Grand potential of free fermions on the Lieb lattice with two types of bond at T = 1

The infinite Lieb lattice has sites A, B and C in each cell (r₁,r₂). With a bare letter meaning cell 0, the bonds of type 1 are the translates of A–B, A–B(−1,0) and A–C; those of type 2 are the translates of A–C(0,−1). Spinless fermions hop with the one-particle matrix h, whose elements are −2 on type 1 and −1 on type 2, with site energies 0 on A, C and 2 on B measured from the chemical potential. With Boltzmann's constant 1, bound W = 1/3 − T ln 2 − Ω, where Ω is the grand potential per site.

Bounds are rounded outwards (lower ones down, upper ones up), and the gaps between them come from the printed numbers.

Over h's eigenvalues ε, Ω = ⟨ε⟩/2 − T⟨ln 2cosh(ε/2T)⟩. So W is the mean of g(x) = ln cosh((1/2)√x) over the spectrum of x = h². As a sum of T ln(1 + x/ν²) over Matsubara frequencies ν, g has derivatives of alternating sign. The absolute entries of h map the site weights (2, 2, 1) to (11, 12, 6), at most 6 times as much, so x ≤ 36.

Summing the squares in a row of hᵏ gives the diagonal of h²ᵏ.
At A, h²: 3×2² + 1² = 13; h⁴: 13² + 4×4² + 2×2² = 241; h⁶: 2×42² + 28² + 17² + 16² + 6×8² + 7×4² + 2² = 5357; h⁸: 241² + 2×132² + 2×120² + 2×52² + 3×32² + 9×16² + 6×8² + 2×4² = 132929.
At B, h²: 3×2² = 12; h⁴: 12² + 6×4² + 2×2² = 248; h⁶: 2×42² + 40² + 2×16² + 4×8² + 6×4² = 5992; h⁸: 248² + 4×132² + 2×88² + 2×50² + 2×32² + 6×16² + 12×8² + 2×4² = 156072.
At C, h²: 2² + 1² = 5; h⁴: 5² + 2×4² + 4×2² = 73; h⁶: 28² + 17² + 4×8² + 5×4² + 2² = 1413; h⁸: 2×88² + 73² + 2×50² + 2×36² + 32² + 2×20² + 5×16² + 10×8² + 4×4² = 32217.

For k = 0, 1, …, the moments mₖ = ⟨xᵏ⟩ begin 1, 10, 562/3, 4254, 321218/3, 8601050/3, 239610850/3, 6857549722/3. The means of (36 − x)xᵏ begin 26, 518/3, 2490, 138214/3, 2962798/3, 70026950/3.

A Gauss, Radau or Lobatto rule replaces the spectrum by a few weighted nodes with the same moments up to order K, fixing none, one or both ends of x's range as nodes. The others are the roots of a polynomial that is orthogonal under the weight which vanishes at those ends. The rule integrates a Hermite interpolant of g, whose remainder has one sign, so rules with a node at 0 give lower bounds and the others upper bounds.
K = 1: Lobatto gives (13/18) g(0) + (5/18) g(36), so W ≥ 0.641.
   Gauss gives g(10), so W ≤ 0.930.
K = 2: Radau gives (131/281) g(0) + (150/281) g(281/15), so W ≥ 0.792.
   Radau gives 0.8856 g(259/39) + (131/1145) g(36) ≈ 0.5921 + 0.2642, so W ≤ 0.857.
K = 3: Lobatto gives 0.3896 g(0) + 0.5549 g(3735/259) + 0.05551 g(36) ≈ 0 + 0.681 + 0.128, so W ≥ 0.809.
   Gauss, from the roots of 393x² − 10713x + 33508, gives 0.68103 g(3.6044) + 0.31897 g(23.655) ≈ 0.2695 + 0.5570, so W ≤ 0.827.
K = 4: Radau, from the roots of 8377x² − 308037x + 2206984, gives 0.3153 g(0) + 0.4922 g(9.750) + 0.1925 g(27.02) ≈ 0 + 0.4485 + 0.3679, so W ≥ 0.8164.
   Radau, from the roots of 9823x² − 215976x + 493561, gives 0.59065 g(2.5905) + 0.377419 g(19.3963) + 0.031928 g(36) ≈ 0.17360 + 0.57408 + 0.07373, so W ≤ 0.8215.
K = 5: Lobatto, from the roots of 493561x² − 15695962x + 94655977, gives 0.2875 g(0) + 0.4549 g(8.087) + 0.24020 g(23.714) + 0.01736 g(36) ≈ 0 + 0.3572 + 0.4202 + 0.0401, so W ≥ 0.8175.
   Gauss, from the roots of 521929x³ − 22914582x² + 238975321x − 317374148, gives 0.47426 g(1.5504) + 0.38745 g(13.677) + 0.13829 g(28.676) ≈ 0.0865 + 0.4574 + 0.2751, so W ≤ 0.8190.

Gaps are relative to the last row's midpoint, W ≈ 0.818, and some odd K are skipped.
K | W ≥ | W ≤ | gap/W
6 | 0.81814 | 0.81858 | 0.054%
7 | 0.81826 | 0.81840 | 0.017%
8 | 0.818321 | 0.818365 | 0.0054%
10 | 0.8183400 | 0.8183446 | 0.00056%
12 | 0.81834182 | 0.81834229 | 5.7×10⁻⁵%
These rules and 20 exact moments took 0.09 s. The high-temperature series begins 5/4 − 281/288 + 709/480 − 2730353/967680 ≈ −1.070, with growing terms from the second on. Over a range of T, K = 8 gives:
T | W ≥ | W ≤
4 | 0.298545 | 0.298546
2 | 0.534747 | 0.534748
1 | 0.818321 | 0.818365
1/2 | 1.0456 | 1.0480
1/4 | 1.180 | 1.195

The derivatives of ½√x tanh(√x/2T) and of √x alternate too. At K = 12, the first gives the energy −0.8748494 ≤ ⟨H − μN⟩ ≤ −0.8748434 per site, hence for the entropy s = (⟨H − μN⟩ − Ω)/T, 0.3033062 ≤ s ≤ 0.3033128. The second gives −1.025 ≤ Ω ≤ −1.002 at T = 0.